Which solvable potential comes closest to a hollow exponential well?

In the continuum in three dimensions, H = −∇² + V(r) (ħ = 1, mass ½), with V(r) = −30r e^(−r). With n radial nodes, bound the levels (n = 0, ℓ = 0), (n = 0, ℓ = 1), (n = 0, ℓ = 2) and (n = 1, ℓ = 1) by pointwise comparison with solvable potentials. Errors, in brackets, are relative to the binding energy.

Bounds are rounded outwards (lower ones down, upper ones up). Errors and the gap come from the printed numbers.

Let U be V plus the centrifugal term. If U − W ≥ c everywhere, min–max puts each level above c plus W's level, and U − W ≤ c puts it below. Each c is proved in interval arithmetic, for rounded parameters. Only some of the forms tried are listed. On each side the last is the best, leaving aside any that barely improves on a simpler one. Errors are measured from the middle of the node count's interval.

For n = 0, ℓ = 0, U = −30r e^(−r), and a validated node count gives −8.685 < E < −8.684.
- The Coulomb form, W = s(s − 1)/r² − b/r, has the level −b²/(2n + 2s)². With s = 1 and b = 1.76: W = −1.76/r and U − W ≥ −9.394, tightest at r ≈ 1.1. Adding −(1.76/2)² ≈ −0.774 gives E ≥ −10.17 (17%).
- The Morse form, W = α²b²(e^(−2α(r − s)) − 2e^(−α(r − s))), has the level −α²(b − n − ½)² if b > n + ½, on the whole line, which only lowers it. With α = 0.7, s = 0.991 and b = 4.74: W = 11.009124[e^(−1.4(r − 0.991)) − 2e^(−0.7(r − 0.991))] and U − W ≥ −0.038, tightest at r ≈ 0 and 1.2. Adding −(0.7·4.24)² ≈ −8.809 gives E ≥ −8.85 (1.9%).
- From below, the search found no gain from moving s away from 1 in the Coulomb form.
- Kratzer, with s = 5.06 and b = 37.1: W = 20.5436/r² − 37.1/r and U − W ≤ 5.809, tightest at r ≈ 1.2 and 3.9. Adding −(37.1/10.12)² ≈ −13.440 gives E ≤ −7.63 (12%).
- The pseudoharmonic form, W = s(s − 1)/r² + b²r², has the level b(4n + 2s + 1). With s = 1.67 and b = 1.12: W = 1.1189/r² + 1.2544r² and U − W ≤ −13.321, tightest at r ≈ 0.73 and 1.7. Adding 1.12·4.34 ≈ 4.861 gives E ≤ −8.46 (2.6%).
The gap is 4.5%. This is how far the two best curves lie from U:
r | 0.42 | 0.79 | 1.3 | 1.8 | 2.4
probability inside r | 2% | 15% | 54% | 85% | 98%
Morse, below | 0.110 | 0.040 | 0.002 | 0.063 | 0.187
pseudoharmonic, above | 1.522 | 0.011 | 0.090 | 0.015 | 0.630

For n = 0, ℓ = 1, U = −30r e^(−r) + 2/r², and a validated node count gives −7.1226 < E < −7.1225.
- Coulomb, with s = 2 and b = 5.79: W = 2/r² − 5.79/r and U − W ≥ −6.222, tightest at r ≈ 1.4. Adding −(5.79/4)² ≈ −2.095 gives E ≥ −8.32 (17%).
- Morse, with α = 0.88, s = 1.24 and b = 3.19: W = 7.88037184[e^(−1.76(r − 1.24)) − 2e^(−0.88(r − 1.24))] and U − W ≥ −1.622, tightest at r ≈ 1.8. Adding −(0.88·2.69)² ≈ −5.604 gives E ≥ −7.23 (1.5%).
- Pseudoharmonic, with s = 2.34 and b = 1.12: W = 3.1356/r² + 1.2544r² and U − W ≤ −13.334, tightest at r ≈ 1.7. Adding 1.12·5.68 ≈ 6.362 gives E ≤ −6.97 (2.1%).
- The Pöschl–Teller form, W = α²s(s − 1)/sinh²(αr) − α²b(b + 1) sech²(αr), has the level −α²(b − s − 2n)² if b > s + 2n. With α = 0.35, s = 2.5 and b = 11.2: W = 0.459375/sinh²(0.35r) − 16.7384 sech²(0.35r) and U − W ≤ 2.2076, tightest at r ≈ 1.0 and 2.0. Adding −(0.35·8.7)² ≈ −9.2720 gives E ≤ −7.064 (0.82%).

For n = 0, ℓ = 2, U = −30r e^(−r) + 6/r², and a validated node count gives −5.2733 < E < −5.2732.
- Coulomb, with s = 3 and b = 10.7: W = 6/r² − 10.7/r and U − W ≥ −3.025, tightest at r ≈ 1.7. Adding −(10.7/6)² ≈ −3.180 gives E ≥ −6.21 (18%).
- Pöschl–Teller, with α = 0.38, s = 3 and b = 9.14: W = 0.8664/sinh²(0.38r) − 13.38293424 sech²(0.38r) and U − W ≥ −0.004, tightest at r ≈ 1.8 and ∞. Adding −(0.38·6.14)² ≈ −5.444 gives E ≥ −5.45 (3.4%).
- Morse, with α = 0.89, s = 1.52 and b = 2.85: W = 6.43383225[e^(−1.78(r − 1.52)) − 2e^(−0.89(r − 1.52))] and U − W ≥ −0.9666, tightest at r ≈ 2.1. Adding −(0.89·2.35)² ≈ −4.3744 gives E ≥ −5.341 (1.3%).
- Kratzer, with s = 6.35 and b = 44.7: W = 33.9725/r² − 44.7/r and U − W ≤ 7.328, tightest at r ≈ 1.5 and 3.3. Adding −(44.7/12.7)² ≈ −12.388 gives E ≤ −5.06 (4.0%).
- Pöschl–Teller, with α = 0.4, s = 3.43 and b = 9.33: W = 1.333584/sinh²(0.4r) − 15.420624 sech²(0.4r) and U − W ≤ 0.3146, tightest at r ≈ 1.3 and 2.4. Adding −(0.4·5.9)² ≈ −5.5696 gives E ≤ −5.255 (0.35%).

For n = 1, ℓ = 1, U = −30r e^(−r) + 2/r², and a validated node count gives −3.4939 < E < −3.4938.
- Pöschl–Teller, with α = 0.39, s = 2 and b = 9.1: W = 0.3042/sinh²(0.39r) − 13.979511 sech²(0.39r) and U − W ≥ −0.008, tightest at r ≈ 2.1 and ∞. Adding −(0.39·5.1)² ≈ −3.956 gives E ≥ −3.97 (14%).
- Morse, with α = 0.82, s = 1.26 and b = 3.71: W = 9.25498084[e^(−1.64(r − 1.26)) − 2e^(−0.82(r − 1.26))] and U − W ≥ −0.359, tightest at r ≈ 0.84 and 2.7. Adding −(0.82·2.21)² ≈ −3.284 gives E ≥ −3.65 (4.5%).
- Kratzer, with s = 5.48 and b = 39.2: W = 24.5504/r² − 39.2/r and U − W ≤ 6.205, tightest at r ≈ 1.3 and 3.8. Adding −(39.2/12.96)² ≈ −9.149 gives E ≤ −2.94 (16%).
- Pöschl–Teller, with α = 0.38, s = 2.47 and b = 9.69: W = 0.52430196/sinh²(0.38r) − 14.95783284 sech²(0.38r) and U − W ≤ 0.5171, tightest at r ≈ 0.88 and 2.8. Adding −(0.38·5.22)² ≈ −3.9347 gives E ≤ −3.417 (2.2%).

By these comparisons, the step from (n = 0, ℓ = 2) up to (n = 1, ℓ = 1) is between 1.60 and 1.93, which proves their order.